Delsarte–Yudin bounds for 23 axes on ℝP³ with the Riesz repulsion 1/r²

N = 23 undirected axes in ℝ⁴ act as classical particles. Two at an angle θ have the distance r = sin θ. (As unit quaternions they are orientations of a rigid body, and θ is half the rotation angle.) The energy E sums 1/r² over all 253 pairs, and E₀ is its minimum.

Bounds are rounded outwards (lower ones down, upper ones up) after allowing for numerical error, which can move even a round value. Gaps come from the printed bounds, and shares of the gap are rounded so that they add up.

With t = cos²θ, a pair has f(t) = 1/(1 − t). The zonal polynomials of ℝP³ are P₁ = (4t − 1)/3, P₂ = (16t² − 12t + 1)/5, P₃ = (64t³ − 80t² + 24t − 1)/7, P₄ = (256t⁴ − 448t³ + 240t² − 40t + 1)/9, … By the addition theorem, each structure factor S_k = 1 + (2/23) Σ_pairs P_k(t) is a sum of squares. For h = Σ c_k P_k,
E = 264.5 c₀ − 11.5 h(1) + Σ_pairs (f − h) + 11.5 Σ_(k≥1) c_k S_k,
so E₀ ≥ 264.5 c₀ − 11.5 h(1) if h ≤ f and c₁, c₂, … ≥ 0.

Where should h touch f? The uniform moments are ⟨t^j⟩ = 1/4, 1/8, 5/64, 7/128, … If S₁ to S_m vanished, a particle's 22 partners would have Σ t^j = 23⟨t^j⟩ − 1 = 19/4, 15/8, 51/64, 33/128, … up to j = m. Rule m, the Gauss or Radau quadrature for these sums, puts w partners at each root t of a polynomial. As f's derivatives are nonnegative, its Hermite interpolant there is an h ≤ f. Each has c_k ≥ 0, and proves E₀ ≥ 11.5 Σ w f. The last column is the rule's own 1 + Σ w P_(m+1)(t), which no real configuration can make negative. All entries are calculated from the unrounded t and w.
m | polynomial | t (w) | f(t) | lower bound | S_(m+1)
1 | 88t − 19 | 0.216 (22) | 1.275 | 322.6 | −2.7
2 | t(38t − 15) | 0 (9.97), 15/38 (12.03) | 1.000, 1.652 | 343.24 | −0.52
3 | 208t² − 96t + 3 | 0.034 (11.83), 0.428 (10.17) | 1.035, 1.748 | 345.199 | 2.4
At m = 4, the rule has a root outside (0, 1). Rule 3 has S₅ = 1.5, S₆ = −0.70, S₇ = 2.0, S₈ = 1.0, S₉ = 1.2.

For an explicit h of degree 3, round the nodes to 0.05, 0.05, 0.45, 0.45 (doubled where h is tangent). Calculated unrounded and shown to 5 decimals, f's divided differences are
order 0: 1.05263, 1.05263, 1.81818, 1.81818
order 1: 1.10803, 1.91388, 3.30579
order 2: 2.01461, 3.47977
order 3: 3.66292
h = 1.05263 + 1.10803(t − 0.05) + 2.01461(t − 0.05)² + 3.66292(t − 0.05)²(t − 0.45)
= 0.99815 + 1.08056t + 3.66292t³
= 1.55445 + 2.35572 P₁ + 1.43083 P₂ + 0.40063 P₃.
Here f − h = (t − 0.05)²(t − 0.45)² f⁽⁴⁾(ξ)/24 ≥ 0, h(1) = 5.74163 and E₀ ≥ 345.12.

Rule 3 violates S₆ ≥ 0. Linear programs go further, with h ≤ f proved in interval arithmetic.
degree | k > 3 held at S_k ≈ 0 | nearest shells t (w) with w ≥ 0.01, uncertified | lower bound | next S_k ≤ −0.002 (k ≤ 16) | seconds
6 | 6 | 0 (5.72), 0.078 (6.47), 0.432 (9.81) | 345.311 | – | 0.03

The best of 1000 numerical descents has, numerically, 10 kinds of site, with t from 2×10⁻⁶ to 0.563. Its verified energy gives 345.311 ≤ E₀ ≤ 345.769. Random positions average 506.0, so the correlation energy (the amount that the upper bound saves) is 160.2. Relative to the correlation energy, the gap is 14% at degree 1, 1.6% at 2, 0.36% at 3 and 0.29% at 6.

Of the remaining gap of 0.458, Σ (f − h) supplies 49.3% (all shares are uncertified, and from unrounded values). Here the trial's pairs are assigned to the relaxed optimum's nearest shell in t:
r | partners, relaxed | partners, trial | share of gap
0.753 | 9.81 | 9.65 | 38.9%
0.960 | 6.47 | 4.78 | 9.0%
1.000 | 5.72 | 7.57 | 1.4%
The S_k supply 50.7%. Forbidding P_k at degree 6 adds the last column to the relative gap. A 0 means zero within the solvers' tolerance.
k | c_k | relaxed S_k | trial S_k | share of gap | loss
1 | 2.33 | 0 | 2.3×10⁻⁵ | 0.1% | 52%
2 | 1.39 | 0 | 0.0028 | 9.8% | 13%
3 | 0.387 | 0 | 0.025 | 23.9% | 1.1%
4 | 0 | 2.4 | 2.5 | 0% | 0
5 | 0 | 1.1 | 0.81 | 0% | 0
6 | 0.0162 | 0 | 0.41 | 16.9% | 0.069%

No slack term can exceed the gap, so a ground state has every r ≥ 0.52 (by interval bounds on the last f − h; the trial's least is 0.661) and S₁ ≤ 0.458/(11.5c₁) ≤ 0.018.